Ground state of a quantum graph with two independent loops and four Dirichlet ends

The wires are AB, AD, AE, BC, CE, DF, DG, FL, IJ, IK, JL, CO, JO, LO of length 1; EH, FI, BO of length 3. On each, the Hamiltonian is −d²/dx². At an end marked O, ψ = 0. At the vertices A to L, ψ is continuous and its outgoing slopes add up to zero. Bound the lowest level λ₁.

Bounds are rounded outwards (lower ones down, upper ones up), and the tabulated energies are rounded up. Gaps come from the printed bounds.

The total length is 23, and cutting DG, EH or IK would isolate a part from O, so rearrangement onto an interval with one free end gives λ₁ ≥ π²/2116 ≥ 0.00466.

The torsion function w solves −w″ = 1. Its vertex values, named after the vertices, obey Σ(own − neighbour's)/ℓ = Σℓ/2, summed over a vertex's wires, of lengths ℓ:

6A − 2B − 2D − 2E = 3
−6A + 14B − 6C = 15
−2B + 6C − 2E = 3
−2A + 6D − 2F − 2G = 3
−6A − 6C + 14E − 2H = 15
−6D + 14F − 2I − 6L = 15
−2D + 2G = 1
−2E + 2H = 9
−2F + 14I − 6J − 6K = 15
−2I + 6J − 2L = 3
−2I + 2K = 1
−2F − 2J + 6L = 3

So (A, B, C, D, E, F, G, H, I, J, K, L) = (4157, 3375, 2733, 4272, 4233, 3599, 4469, 6006, 3263, 1969, 3460, 2053)/394.

wire | ℓ | w, with x from the first end | maximum | ∫w | ∫w²
AB | 1 | 4157/394 − 585x/394 − x²/2 | 10.55 at A | 9.64 | 93.3
AD | 1 | 4157/394 + 156x/197 − x²/2 | 10.86 at x = 156/197 | 10.78 | 116.2
AE | 1 | 4157/394 + 273x/394 − x²/2 | 10.79 at x = 273/394 | 10.73 | 115.1
BC | 1 | 3375/394 − 445x/394 − x²/2 | 8.566 at B | 7.83 | 61.6
CE | 1 | 2733/394 + 1697x/394 − x²/2 | 10.74 at E | 8.92 | 80.8
DF | 1 | 2136/197 − 238x/197 − x²/2 | 10.84 at D | 10.07 | 101.7
DG | 1 | 2136/197 + x − x²/2 | 11.34 at G | 11.18 | 124.9
EH | 3 | 4233/394 + 3x − x²/2 | 15.2437 at H | 41.23 | 572.1
FI | 3 | 3599/394 + 479x/394 − x²/2 | 9.874 at x = 479/394 | 28.37 | 268.9
FL | 1 | 3599/394 − 1349x/394 − x²/2 | 9.135 at F | 7.26 | 53.9
IJ | 1 | 3263/394 − 1097x/394 − x²/2 | 8.282 at I | 6.72 | 46.1
IK | 1 | 3263/394 + x − x²/2 | 8.782 at K | 8.62 | 74.2
JL | 1 | 1969/394 + 281x/394 − x²/2 | 5.252 at x = 281/394 | 5.19 | 26.9
BO | 3 | 3375/394 − 267x/197 − x²/2 | 8.566 at B | 15.10 | 94.7
CO | 1 | 2733/394 − 1268x/197 − x²/2 | 6.937 at C | 3.55 | 16.6
JO | 1 | 1969/394 − 886x/197 − x²/2 | 4.997 at J | 2.58 | 8.7
LO | 1 | 2053/394 − 928x/197 − x²/2 | 5.211 at L | 2.69 | 9.5

For a positive function, the least value of −w″/w is a lower bound (Barta), so λ₁ ≥ 1/max w ≥ 0.06560. As a trial state, w gives λ₁ ≤ ∫w/∫w² ≈ 190.5/1865, at most 0.1022.

Grounding one more vertex (ψ = 0 there) gives a lowest level of at most λ₂. The new torsion function peaks at 7.603 for A, 9.899 for B, 9.424 for C, 21/2 for D, 7.775 for E, 12.38 for F, 12.52 for G, 9.395 for H, 14.29 for I, 14.48 for J, 14.68 for K and 14.04 for L. With A grounded it has B = 117/58, C = 64/29, D = 196/57, E = 90/29, F = 278/57, G = 449/114, H = 441/58, I = 356/57, J = 211/57, K = 769/114, L = 383/114 and peaks at H, so Barta gives λ₂ ≥ 0.131.

With more digits, the energy of w is 190.466/1865.39 ≈ 0.102105, and its variance is 23/1865.39 − 0.102105² ≈ 0.0019044. Temple's bound is 0.102105 − 0.0019044/(0.131 − 0.102105), so λ₁ ≥ 0.0361, no better than Barta's 0.06560. Each further step solves −v″ = w and replaces w by v. The table gives its energy and variance, and Temple's bound both with λ₂ ≥ 0.131 and with λ₂ ≥ 0.187, which an exact count of levels proves.

step | upper | variance | lower, with 0.131 | with 0.187 | smaller gap/upper | time so far
1 | 0.10211 | 0.0019044 | 0.0361 | 0.0796 | 22% | <1 ms
2 | 0.09842 | 9.94×10⁻⁵ | 0.09536 | 0.09729 | 1.1% | 3 ms
3 | 0.0976943 | 2.363×10⁻⁵ | 0.09698 | 0.09742 | 0.28% | 6 ms
4 | 0.097506 | 6.28×10⁻⁶ | 0.097318 | 0.097435 | 0.073% | 9 ms